Stark shift of chloroacetyl fluoride at 15 kV/cm

Treat chloroacetyl fluoride (SMILES O=C(F)CCl), with the dihedral Cl–C–C–O near 135°, as a rigid rotor with principal axes a, b and c, ignoring nuclear spin and any torsion or inversion (whose tunnelling can average away a component of a real dipole). Its calculated dipole (B3LYP/def2-SVPD) is 1.15 D along the a axis, 1.07 D along the b axis and 1.57 D along the c axis. With no angular momentum about the field, a state is a function of the field's direction n = (x, y, z) in the frame (a, b, c). In GHz, with its rounded rotational constants, a coupling of 0.5034 per D·kV/cm and L = −i n×∇ on the unit sphere,

H = 9.02 L_x² + 2.42 L_y² + 2.06 L_z² − 8.7x − 8.1y − 11.9z.

Bound its lowest eigenvalue E, and how well 15 kV/cm orients the dipole. All claims are about this model, not about experiment.

Bounds, including derived ones and any figure marked "at least", are rounded outwards (lower ones down, upper ones up), and the field term's minimum is rounded down. Gaps and percentages come from the printed bounds.

The field term alone gives E ≥ −16.8200. To use the kinetic energy, take Barta's bound E ≥ min Hψ/ψ with ψ = exp(k·n). The linear part of this local energy is (4.48k_x − 8.7)x + (11.08k_y − 8.1)y + (11.44k_z − 11.9)z, and the rest is −9.02(n×k)_x² − 2.42(n×k)_y² − 2.06(n×k)_z². Cancelling the linear part, with k ≈ (1.94, 0.731, 1.04), proves E ≥ −22.9, worse than before. The better choice k = (0.74, 0.41, 0.594) has

Hψ/ψ ≈ −5.385x − 3.557y − 5.105z − 1.2x² + 1.25xy + 2.127xz − 4.311y² + 4.393yz − 2.841z².

Add 5.9(x² + y² + z² − 1), which is zero, and complete the squares:

4.7(x + 0.133y + 0.2263z − 0.5729)² + 1.506(y + 1.364z − 0.9431)² + 0.01337(z − 0.3436)² − 8.784.

Done in exact fractions, this gives E ≥ −8.79.

From above, k = (1, 0.54, 0.77) has |⟨n⟩| = coth 2|k| − 1/(2|k|) = 0.644054, with |k| = 1.37277, and energy (0.644054/1.37277)(2.24·1² + 5.54·0.54² + 5.72·0.77² − 8.7·1 − 8.1·0.54 − 11.9·0.77). Hence E ≤ −7.032.

For a convergent ladder, keep the spherical harmonics up to J, and within the rest replace the field term by its minimum, about −16.8200. That lowers H and leaves only shell J + 1 coupled; higher shells lie above 2.06(J + 2)(J + 3) − 16.8200. At J = 0 the coupled levels solve E = −8.7²/[3(−12.34 − E)] − 8.1²/[3(−5.74 − E)] − 11.9²/[3(−5.38 − E)], and the bound is the least of all these.

J | lower | Ritz (upper) | gap/|E| | time
0 | −16 | 0 | 225% | 6 ms
1 | −8.4 | −6.2 | 31% | 6 ms
2 | −7.149 | −7.076 | 1.0% | 7 ms
3 | −7.1209 | −7.1194 | 0.021% | 5 ms
4 | −7.120453 | −7.120437 | 0.00022% | 7 ms
5 | −7.1204494 | −7.1204492 | 2.8×10⁻⁶% | 7 ms

So the exponentials miss E by 23% from below and 1.2% from above, and the ladder passes them at J = 1 and J = 2. Second-order perturbation theory, −(8.7²/4.48 + 8.1²/11.08 + 11.9²/11.44)/3 = −11.73, is too low by at least 4.6. Harmonic libration about the field, with quanta 8.805 and 15.55, gives half their sum less 16.8200, or −4.643, too high by at least 2.4. Taken alone, the dipole along a gives [−3.6536, −3.6535], the dipole along b gives [−1.7863, −1.7862] and the dipole along c gives [−3.4505, −3.4504]; their sum is too low by at least 1.7.

E is concave in the field, and its slope against the relative field is −√(8.7² + 8.1² + 11.9²)⟨cos⟩, for the angle between dipole and field. At 14.85 and 15.15 kV/cm it is at least −7.01478 and −7.22645, against at most −7.12044 midway. So (−7.01478 + 7.12044)/0.01 ≤ √(8.7² + 8.1² + 11.9²)⟨cos⟩ ≤ (−7.12044 + 7.22645)/0.01, and for chloroacetyl fluoride ⟨cos⟩ lies in [0.6281, 0.6303]. The last Ritz state has ⟨n⟩ = (0.475, 0.257, 0.367), uncertified, for a dipole along (0.517, 0.482, 0.707). The next eigenvalue of this H, 4.48 above E without a field, lies in [1.687943, 1.687946] by the last row's matrices, which is 8.80839 to 8.80840 above it.

Gaps and ratios use the printed bounds unless stated. Intermediate decimals and uncertified values are each rounded from full precision, but the libration estimate uses the printed ones. The comparisons with E use the table's best bounds, which are tighter than the worked exponentials'.